Josephson array at offset charge 2/5 on the dimerized chain: moment bootstrap

On the infinite dimerized chain (odd and even bonds alternate), each site has a phase θ and an integer charge n = −i∂/∂θ. A site has 1 odd bond and 1 even bond. With ν = n − 2/5 and θ_ij = θ_i − θ_j,
H = ½ Σ ν_i² − (1/8) Σ_odd cos θ_ij − (1/16) Σ_even cos θ_ij.
Bound the ground-state energy per site, e.

Bounds and proved ranges are rounded outwards (lower ends down, upper ends up). Gaps come from the rounded bounds.

A first lower bound is an uncertainty relation. Let C + iS = (1/8) exp i(θ − θ_odd) + (1/16) exp i(θ − θ_even) around a site, so that C² + S² ≤ 9/256. For A = ν − i(0.9)S, A†A ≥ 0 reads ν² ≥ 0.9C − 0.81S². A site's energy is at least ½ν² − ½C ≥ 0.405C² − 0.05C − 729/51200, so e ≥ −0.016. Using instead ν² ≥ 0.16 and C ≤ 3/16 gives −0.01375.

Trial states give the upper bounds 0.079951 from a mean-field product with ⟨n⟩ = 0.02 and |⟨exp iθ⟩| = 0.16; 0.075634 from a product of clusters of 4 sites; 0.076842, 0.075145, 0.075145 and 0.075145 from matrix-product states of bond dimension 2, 4, 8 and 12.

The bootstrap works with the moments of a large periodic lattice's ground state, which stays a ground state when averaged over the space group, complex conjugation and the global phase. Let 1 be a neighbour of site 0 across an odd bond and 2 be a neighbour across an even bond, and average over the choices. Products are Weyl-ordered. Then
e = ½⟨ν²⟩ − (1/16)⟨cos(θ₀ − θ₁)⟩ − (1/32)⟨cos(θ₀ − θ₂)⟩.
Minimizing this under constraints that the ground state obeys gives a lower bound. For any operators O, the matrix ⟨O†O′⟩ is positive (positivity), and ⟨[H, O]⟩ = 0 (stationarity). As no O can lower the energy, the matrix G(O, O′) = ½⟨O†[H, O′] + O′†[H, O]⟩ is positive too (stability). For example,
⟨[H, ν₀ exp i(θ₀ − θ₁)]⟩ = −1/16 − (1/32)⟨cos(θ₁ − θ₂)⟩ − ⟨ν₀ν₁ cos(θ₀ − θ₁)⟩ + ⟨ν₀² cos(θ₀ − θ₁)⟩ + (1/16)⟨cos(2θ₀ − 2θ₁)⟩ + (1/32)⟨cos(2θ₀ − θ₁ − θ₂)⟩ = 0
⟨[H, ν₀ exp i(θ₀ − θ₂)]⟩ = −1/32 − (1/16)⟨cos(θ₁ − θ₂)⟩ − ⟨ν₀ν₂ cos(θ₀ − θ₂)⟩ + ⟨ν₀² cos(θ₀ − θ₂)⟩ + (1/32)⟨cos(2θ₀ − 2θ₂)⟩ + (1/16)⟨cos(2θ₀ − θ₁ − θ₂)⟩ = 0
G(exp(iθ), exp(iθ)) = 1/2 + ⟨ν⟩
G(exp(−iθ), exp(−iθ)) = 1/2 − ⟨ν⟩
G(exp i(θ₀ − θ₁), exp i(θ₀ − θ₁)) = 1

The first rung is positivity for the operators 1, ν₀, and ν_j and exp ±iθ_0j for the 2 neighbours j of site 0. Later rungs add stationarity and stability, which grow with the moments in use, and these groups of operators (not counting any that the first rung has):
phases (15 operators): exp iθ within seven steps
far (24 operators): ν and exp iθ_ij on bonds with an end within four steps
two-step (6 operators): exp iθ_ik for two-step paths ijk that contain site 0
doubles (18 operators): exp 2iθ_ij on bonds with an end within two steps, and exp ±i(θ_ji + θ_jk) for paths ijk that contain site 0
kicks (76 operators): exp iθ_i times 1, ν_i, ν_j or exp iθ_ij, and adjoints, on the same bonds
currents (24 operators): ν_i exp ±iθ_ij there
integers: ⟨O†N(N − 1)O′⟩ is positive for phase factors O, as N = n₀ or n₀ + n_j is a whole number
Each dual certificate is checked in interval arithmetic. Its residual is controlled by a priori bounds from ⟨ν²⟩ ≤ 0.35, which holds because e is at most the energy of n = 0.

Each row keeps the earlier constraints. Where there was a choice, the first column shows the gap that each candidate would leave, and the best was taken. Gaps to 0.075145 are relative to the best trial state's gain over the state n = 0, which is 0.08 − 0.075145 = 0.004855.
gap if added | added | moments | largest matrix | e ≥ | gap | seconds (other candidates excluded)
– | first rung | 15 | 8 | −0.012328 | 1802% | 0.02
phases 1802%, far 1772%, two-step 1755%, doubles 1687%, kicks 1656%, currents 1663%, integers 375%, stationarity 1802%, stability 1802% | integers | 51 | 8 | 0.056955 | 375% | 0.02
phases 365%, far 337%, two-step 293%, doubles 320%, kicks 50%, currents 42%, stationarity 323%, stability 375% | currents | 119 | 32 | 0.073107 | 42% | 0.06
phases 37%, far 35%, two-step 32%, doubles 39%, kicks 35%, stationarity 27%, stability 42% | stationarity | 119 | 32 | 0.073856 | 27% | 0.06
phases 26%, far 23%, two-step 21%, doubles 15%, kicks 14%, stability 27% | kicks | 346 | 38 | 0.074471 | 14% | 0.2
phases 14%, far 12%, two-step 11%, doubles 12%, stability 13% | two-step | 439 | 38 | 0.074615 | 11% | 0.3
phases 11%, far 10%, doubles 8.8%, stability 11% | doubles | 559 | 56 | 0.074718 | 8.8% | 0.4
phases 8.8%, far 7.6%, stability 8.8% | far | 895 | 80 | 0.074777 | 7.6% | 1
phases 7.6%, stability 7.6% | stability | 1192 | 80 | 0.074778 | 7.6% | 2
– | phases | 1300 | 80 | 0.074778 | 7.6% | 2
The last rung has 84 stationarity equations. Its gap is 1649% without integers, 27% without stationarity, 20% without currents, 10% without doubles, 10% without two-step, 8.8% without far, 7.9% without kicks and still 7.6% without stability or without phases.

Some optimal moments of the first and last rungs follow. They are uncertified, and quantities at an optimum use their unrounded values. Extremizing a moment on the last rung, with the energy held below the best trial state's, proves a range for it. A dash marks a first-rung moment that isn't in e.
moment | first rung | last rung | proved range
⟨ν⟩ | – | −0.36 | −0.41 to −0.25
⟨ν²⟩ | 0.022 | 0.175 | 0.169 to 0.196
⟨cos(θ₀ − θ₁)⟩ | 0.25 | 0.15 | 0.12 to 0.26
⟨cos(θ₀ − θ₂)⟩ | 0.25 | 0.10 | 0.05 to 0.23
⟨ν₀ν₁⟩ | – | 0.133 | 0.057 to 0.153
⟨cos(2θ₀ − 2θ₁)⟩ | – | 0.003 | −0.009 to 0.024
The bounds leave open whether the mean charge ⟨n⟩ = ⟨ν⟩ + 2/5 is exactly 0. In all, 0.074778 ≤ e ≤ 0.075145.

With integers, currents, stationarity, kicks and two-step added, at other Josephson couplings:
factor | e ≥ | trial state's e | ⟨ν⟩
1/4 | 0.0796941 | 0.0796950 | −0.40001 to −0.39998
1/2 | 0.078768 | 0.078782 | −0.40003 to −0.39940
2 | 0.0379 | 0.0474 | −0.30 to 0.11
4 | −0.058 | −0.039 | −0.26 to 0.19